Exactly solvable pieces for the spin-1 Heisenberg model on a bond-depleted square lattice, J = (1, 1/3, 1/2)

Spins 1 sit on an infinite square lattice with 1/8 of its bonds removed. Its 2D cell has four sites (A1, A2, B1, B2), and A2(1,0) is A2 shifted by (1,0) cells. Each cell's seven bonds form three symmetry classes:
class 1, J₁ = 1: A1–A2, A1–A2(1,0) (making chains)
class 2, J₂ = 1/3: B1–B2 (making dimers)
class 3, J₃ = 1/2: A1–B1(1,1), A1–B2, A2–B1, A2–B2(0,1) (making chains)
H = Σ J Sᵢ·Sⱼ counts each bond once, with ħ = 1. Bound the ground-state energy per site, e.

Decimal bounds are rounded outwards (lower ones down, upper ones up). Gaps and percentages come from the printed numbers.

Let cₖ be the mean of ⟨S·S⟩ over class k. The classes have 1/2, 1/4 and 1 bonds per site, so e = (1/2)c₁ + (1/12)c₂ + (1/2)c₃. An operator inequality on a small piece, averaged over its symmetry copies, constrains c₁, c₂ and c₃ in any state. Minimizing e under such constraints gives a lower bound. A piece's sites are numbered as listed, and a sum of spins shares its letter with its quantum number.

Single bonds allow −2 ≤ c₁, c₂, c₃ ≤ 1, so e ≥ −13/6, with the optimum c = (−2, −2, −2).

Stars.
(a) On the three-arm star {A1, A2, B2, A2(1,0)}, K = S₂+S₃+S₄ and T = S₁+K give S₁·K = (1/2)T(T+1) − (1/2)K(K+1) − 1, with minimum −4 at (K, T) = (3, 2) (next −3 at (2, 1), then −2 at (1, 0)). Its bonds 1–2, 1–4 (class 1) and 1–3 (class 3) give 2c₁ + c₃ ≥ −4, which the last optimum's −6 violates.
(b) The three-arm star {B1, A2, B2, A1(−1,−1)} has the levels of (a). Its bonds 1–3 (class 2) and 1–2, 1–4 (class 3) give c₂ + 2c₃ ≥ −4, which the last optimum's −6 violates.
(c) On the four-arm star {A1, A2, B2, A2(1,0), B1(1,1)}, K = S₂+S₃+S₄+S₅ and T = S₁+K give S₁·K = (1/2)T(T+1) − (1/2)K(K+1) − 1, with minimum −5 at (K, T) = (4, 3) (next −4 at (3, 2), then −3 at (2, 1)). Its bonds 1–2, 1–4 (class 1) and 1–3, 1–5 (class 3) give 2c₁ + 2c₃ ≥ −5, which the last optimum's −8 violates.
By (a), (b) and (c), e = (1/6)(2c₁ + c₃) + (1/12)(c₂ + 2c₃) + (1/12)(2c₁ + 2c₃) ≥ −2/3 − 1/3 − 5/12 = −17/12, now at c = (−3/2, −2, −1).

Complete multipartite pieces.
(d) On the square {A1, B1, A2, B2} (opposite corners first), K = S₁+S₂, L = S₃+S₄ and T = K+L give K·L = (1/2)T(T+1) − (1/2)L(L+1) − (1/2)K(K+1), with minimum −6 at (K, L, T) = (2, 2, 0) (next −5 at (2, 2, 1)). Its bonds 1–3 (class 1), 2–4 (class 2) and 1–4, 2–3 (class 3) give c₁ + c₂ + 2c₃ ≥ −6, which the last optimum's −11/2 satisfies.
They gain nothing, as c = (−3/2, −2, −1) still satisfies the one inequality kept for these pieces.

Trial states give upper bounds.
Put A2 and B2 down and A1 and B1 up, reversing with each step along the second axis. Then 2 of 2, 1 of 1 and 4 of 4 bonds are antiparallel, so c = (−1, −1, −1) and e ≤ −13/12 < −1.0833.
On each antiparallel bond, with i up and j down, now apply exp(−2iθ SˣᵢSʸⱼ), and write s = sin θ, u = cos θ. These gates commute, and a partner of spin S shortens a site's mean spin by u^(2S). Summing 2S over a site's partners gives m = 8 (A1, A2) and 6 (B1, B2). With g = uᵐ⁻¹, a gated bond's ⟨S·S⟩ is multiplied by gᵢgⱼ + s(gᵢ + gⱼ):
  c₁ = −u¹⁴ − 2su⁷
  c₂ = −u¹⁰ − 2su⁵
  c₃ = −u¹² − su⁵ − su⁷
At s = 0.14, c ≈ (−1.1319, −1.1722, −1.1519) and e ≤ −1.2395.

Each row keeps the pieces above it, except in the last column. Gaps run from the exact fractions above to the −1.2395 of the gated state, relative to its magnitude.
pieces added | inequalities kept for these pieces (the strongest for each left side) | e ≥ | gap | e ≥ from these and single bonds
single bonds | 6 | −2.1667 | 75% | −2.1667
stars | 7 | −1.4167 | 14% | −1.4167
complete multipartite pieces | 1 | −1.4167 | 14% | −2.0000
The last column also rests on:
  for complete multipartite pieces, e = (5/12)c₁ + (1/3)c₃ + (1/12)(c₁ + c₂ + 2c₃) ≥ −5/6 − 2/3 − 1/2 = −2
Of the inequalities kept in all rows together, four aren't printed above, as no bound in the table needs them.

So −1.4167 ≤ e ≤ −1.2395. The gated state leaves slack 0.5843 in (a), 0.5240 in (b) and 0.4324 in (c). Multiplied by 1/6, 1/12 and 1/12, that is 55%, 25% and 20% of the gap of 0.1772. With e ≤ −1.2395, the inequalities above force −1.855 ≤ c₁ ≤ −0.479; c₂ ≤ 0.126; c₃ ≤ −0.291.